Bound states of a network with five attractive vertices and three leads

The wires are AD, BD, CF, DE, EH of length 1; AB, AC, FG, GH of length 2. Half-infinite leads start at B, C and H. A continuous ψ has the energy ∫ψ′² + Σαψ(vertex)², with α = −3 at A, D, E, F and G; α = 0 at B, C and H. Count the levels λ = −κ² below the continuum, and bound them.

Bounds on λ and κ are rounded outwards (lower ones down, upper ones up), and for the supersolution κ coth κℓ is rounded down and κ/sinh κℓ up. Percentages and factors come from the printed bounds, and are rounded up.

For given vertex values, named after the vertices, the least energy is approached with ψ linear on the wires and nearly constant on the leads:

−A² + 3B²/2 + 3C²/2 − E² − 3F²/2 − 2G² + 3H²/2 − AB − AC − 2AD − 2BD − 2CF − 2DE − 2EH − FG − GH
= (3/2)(B − A/3 − 2D/3)² − (7/6)(A + 3C/7 + 8D/7)² + (12/7)(C + D/3 − 7F/12)² + (2/3)(D − 3E/2 + F/2)² − (5/2)(E − F/5 + 2H/5)² − (43/20)(F + 10G/43 + 4H/43)² − (81/43)(G + 13H/54)² + (73/36)H².

With four negative squares, there are exactly four negative levels.

Cutting every wire at its midpoint lowers all levels, and forcing ψ = 0 at a vertex's neighbours raises the lowest. Either way, each attractive vertex is left at the centre of a star, whose κ solves one equation.

vertex | cut star | pinned star
A | κ[tanh(κ/2) + 2 tanh(κ)] = 3, κ ≤ 1.305 | κ[coth(κ) + 2 coth(2κ)] = 3, κ ≥ 0.828
D | κ[3 tanh(κ/2)] = 3, κ ≤ 1.544 | unbound: Σ1/ℓ = 3 ≥ 3
E | κ[2 tanh(κ/2)] = 3, κ ≤ 1.981 | κ[2 coth(κ)] = 3, κ ≥ 1.28
F | κ[tanh(κ/2) + tanh(κ)] = 3, κ ≤ 1.803 | κ[coth(κ) + coth(2κ)] = 3, κ ≥ 1.4
G | κ[2 tanh(κ)] = 3, κ ≤ 1.622 | κ[2 coth(2κ)] = 3, κ ≥ 1.49

So −3.93 ≤ λ₁ ≤ −2.22.

For given vertex values, the least energy plus κ²∫ψ² is a quadratic form. Its matrix Q has the diagonal α + κ×(leads) + Σκ coth κℓ and the off-diagonals −κ/sinh κℓ. At κ = 1.56, (κ coth κℓ, κ/sinh κℓ) is (1.704, 0.686) for ℓ = 1; (1.566, 0.139) for ℓ = 2. Rounded down and applied to (12, 5, 13, 28, 69, 89, 108, 13), Q gives

A: 1.836×12 − 0.139×(5 + 13) − 0.686×28 = 0.322
B: 4.830×5 − 0.139×12 − 0.686×28 = 3.274
C: 4.830×13 − 0.139×12 − 0.686×89 = 0.068
D: 2.112×28 − 0.686×(12 + 5 + 69) = 0.14
E: 0.408×69 − 0.686×(28 + 13) = 0.026
F: 0.270×89 − 0.686×13 − 0.139×108 = 0.1
G: 0.132×108 − 0.139×(89 + 13) = 0.078
H: 4.830×13 − 0.686×69 − 0.139×108 = 0.444

Such a positive vector with no negative row (a supersolution) makes Q positive semidefinite, so λ₁ ≥ −2.4336. In general Q has one negative pivot for each level below −κ². Take the pivots from A to H.

At κ = 1.559 they are 1.83, 4.82, 4.82, 1.74, 0.136, 0.171, 0.018, 0.122, and at 1.558 the negative one is H's −0.26, so −2.4305 ≤ λ₁ ≤ −2.4273.
At κ = 1.54 they are 1.78, 4.76, 4.76, 1.68, 0.091, 0.134, −0.057, 0.028, and at 1.539 the negative ones are G's −0.061 and H's −0.15, so −2.3716 ≤ λ₂ ≤ −2.3685.
At κ = 1.392 they are 1.38, 4.35, 4.35, 1.17, −0.314, −0.147, 0.0082, 1.18, and at 1.391 the negative ones are E's −0.32, F's −0.15 and H's −3.5, so −1.9377 ≤ λ₃ ≤ −1.9348.
At κ = 1.022 they are 0.440, 3.24, 3.23, −1.32, 0.191, −0.870, −0.803, 0.091, and at 1.021 the negative ones are D's −1.3, F's −0.87, G's −0.80 and H's −0.052, so −1.0445 ≤ λ₄ ≤ −1.0424.

Against those upper bounds, κ² of the deepest cut stars overstates the binding energies by at most 62%, 38%, 36% and a factor of 2.3, and the supersolution, with κ set just above the numerical ground state's, overstates the first by at most 0.26%.

With R the inverse of the zero-energy form's matrix, changing one α by −1/Rᵥᵥ makes that form singular, and a level passes through zero.

vertex | α | Rᵥᵥ | the count becomes
A | −3 | 2/73 | 5 for α < −79/2
B | 0 | 48/73 | 5 for α < −73/48 ≈ −1.52
C | 0 | 100/219 | 5 for α < −219/100 ≈ −2.19
D | −3 | 55/73 | 5 for α < −238/55 ≈ −4.33
E | −3 | −74/219 | 3 for α ≥ −3/74 ≈ −0.0405
F | −3 | −36/73 | 3 for α ≥ −35/36 ≈ −0.972
G | −3 | −110/219 | 3 for α ≥ −111/110 ≈ −1.01
H | 0 | 36/73 | 5 for α < −73/36 ≈ −2.03